The lowest energy per electron in the attractive Hubbard model on the dice lattice

Spin-½ electrons move on an infinite two-dimensional lattice with sites A, B and C in each cell. Each cell's bonds, with the far end's cell offset in brackets, are A–B, B–A(1,0), C–A(1,0), B–A(0,1), C–A(0,1), C–A(1,1). Coordination numbers are 6 for A, and 3 for B and C.

  H = −Σ_bonds t T_ij + Σ_sites U d_i,

with T_ij = Σ_σ (c†_iσ c_jσ + h.c.), n_i = n_i↑ + n_i↓ and d_i = n_i↑ n_i↓. Here t = 1 and U = −2. What is the least x = x_c for which H + xN ≥ 0 at every electron number N? Then −x_c is the infimum of the energy per electron.

Bounds are rounded outwards (lower ones down, upper ones up), and Lanczos's values of Δ up. Percentages come from the printed bounds.

A lower bound on x_c. A pair of energy Δ shows that x_c ≥ −Δ/2. At wave vector k the one-electron levels solve ε³ − (6 + 4 cos k₁ + 4 cos k₂ + 4 cos(k₁ − k₂))ε = 0. Apply 2 c†_A↑ c†_A↓ + c†_B↑ c†_B↓ + c†_C↑ c†_C↓, summed over the cells R with phase exp(ik·R) at k = (0, 0), to the empty lattice. Lanczos's recursion from this state has the diagonal elements −2, 0, 0, 0, 0 and squared couplings 18, 22, 192/11, 656/33. Two vectors give Δ = −1 − √(1 + 18) ≤ −5.3588, and further ones −6.8827, −7.5096 and −7.8626.
A larger basis has every configuration, up to translation, that H reaches in a few steps from a pair within one site. With 141 of them, the lowest Δ is about −7.889 at k = (0, 0), −7.382 at (0, π/2), −6.167 at (0, π), −7.218 at (π/3, −π/3), −5.659 at (2π/3, −2π/3), −7.006 at (2π/3, 2π/3) and −6.440 at (π, π/2). At k = (0, 0) the proved bounds are:
steps | configurations | x_c is at least
1 | 15 | 2.6794
2 | 45 | 3.4413
3 | 81 | 3.7763
4 | 141 | 3.9444
6 | 291 | 4.0925
9 | 603 | 4.1711
11 | 885 | 4.1939
One electron at k = (0, 0) has energy at most −4.2426, so x_c ≥ 4.2426, which is better.

An upper bound. Spread the terms of one cell of H + xN over equivalent places in a cluster operator h. The whole is then a positive sum of symmetric copies of h, so if the empty state is lowest in each, it is an exact ground state. The table has the least x for which this was proved, with each type of term's total shared equally and with the shares optimized. The equivalent sites are B ~ C. Sites are named by position, so B10 is site B of cell (1,0).
row | sites | bonds | equal weights | optimized | excess over 4.2426 | seconds
(a) | A00 B00 | 1 | 4.773 | 4.773 | 13% | <0.1
(b) | B00 C00 A01 | 2 | 4.658 | 4.658 | 9.8% | <0.1
(c) | A00 B00 A01 | 2 | 4.585 | 4.585 | 8.1% | <0.1
(d) | B00 C00 A01 A10 | 4 | 4.533 | 4.533 | 6.8% | <0.1
(e) | A00 B00 A01 A10 | 3 | 4.496 | 4.496 | 6.0% | <0.1
(f) | B00 C00 A01 B01 A10 | 5 | 4.715 | 4.496 | 6.0% | 0.2
(g) | A00 B00 C00 A01 A10 | 5 | 4.691 | 4.467 | 5.3% | 0.1
(h) | B00 C00 A01 B01 A10 A11 | 7 | 4.616 | 4.445 | 4.8% | 0.4
(i) | A00 B00 C00 A01 A10 A11 | 6 | 4.696 | 4.429 | 4.4% | 0.4
(j) | B00 C00 A01 B01 A10 B10 A11 | 9 | 4.516 | 4.427 | 4.3% | 1
(k) | A00 B00 C00 A01 B01 A10 A11 | 8 | 4.755 | 4.413 | 4.0% | 2

Row (a), with sites numbered from 1 as listed, has bonds 12. At x = 4.78, take
  h = −6 T_12 − 2 d_1 − 4 d_2 + 4.78 n_1 + 9.56 n_2.
With 1, 2, … electrons the lowest levels are all positive: about 0.71, 0.02, 12.35, 22.68. So x_c ≤ 4.78. The table's 4.773 has a separate certificate, not shown, with less rounded coefficients.

Row (b) has bonds 13 23. At x = 4.66, take
  h = −6(T_13 + T_23)/2 − 2 d_3 − 4(d_1 + d_2)/2 + 4.66 n_3 + 9.32(n_1 + n_2)/2.
The levels are all positive: about 0.42, 0.005, 4.17, 7.33, 15.06, 21.96. So x_c ≤ 4.66. The table's 4.658 has a separate certificate.

Row (g) has bonds 12 24 25 34 35. At x = 4.47, take
  h = −1.916 T_12 − 3.976(T_24 + T_25)/2 − 0.108(T_34 + T_35)/2 − 0.622 d_1 − 1.378(d_4 + d_5)/2 − 4.208 d_2 + 0.208 d_3 + 1.419 n_1 + 3.051(n_4 + n_5)/2 + 8.915 n_2 + 0.025 n_3.
The levels are all positive: about 0.003, 0.004, 0.06, 0.30, 1.56, 2.45, 3.77, 4.64, 14.14, 20.82. So x_c ≤ 4.47. The table's 4.467 has a separate certificate.

Row (i) has bonds 12 24 25 34 35 36. At x = 4.43, take
  h = −1.55(T_12 + T_36)/2 − 4.45(T_24 + T_25 + T_34 + T_35)/4 − 0.28(d_1 + d_6)/2 − 1.72(d_4 + d_5)/2 − 4(d_2 + d_3)/2 + 1.028(n_1 + n_6)/2 + 3.402(n_4 + n_5)/2 + 8.86(n_2 + n_3)/2.
The levels are all positive: about 0.07, 0.002, 0.33, 0.59, 1.27, 1.83, 3.23, 4.17, 8.43, 11.66, 16.47, 20.58. So x_c ≤ 4.43. The table's 4.429 has a separate certificate.

Row (k) is best, and equal weights reach only 4.496. Result: 4.2426 ≤ x_c ≤ 4.413. So no larger complex can lie more than 0.1704 per electron below the best of the trial states. The upper bound comes from row (k), by a separate certificate that is not shown.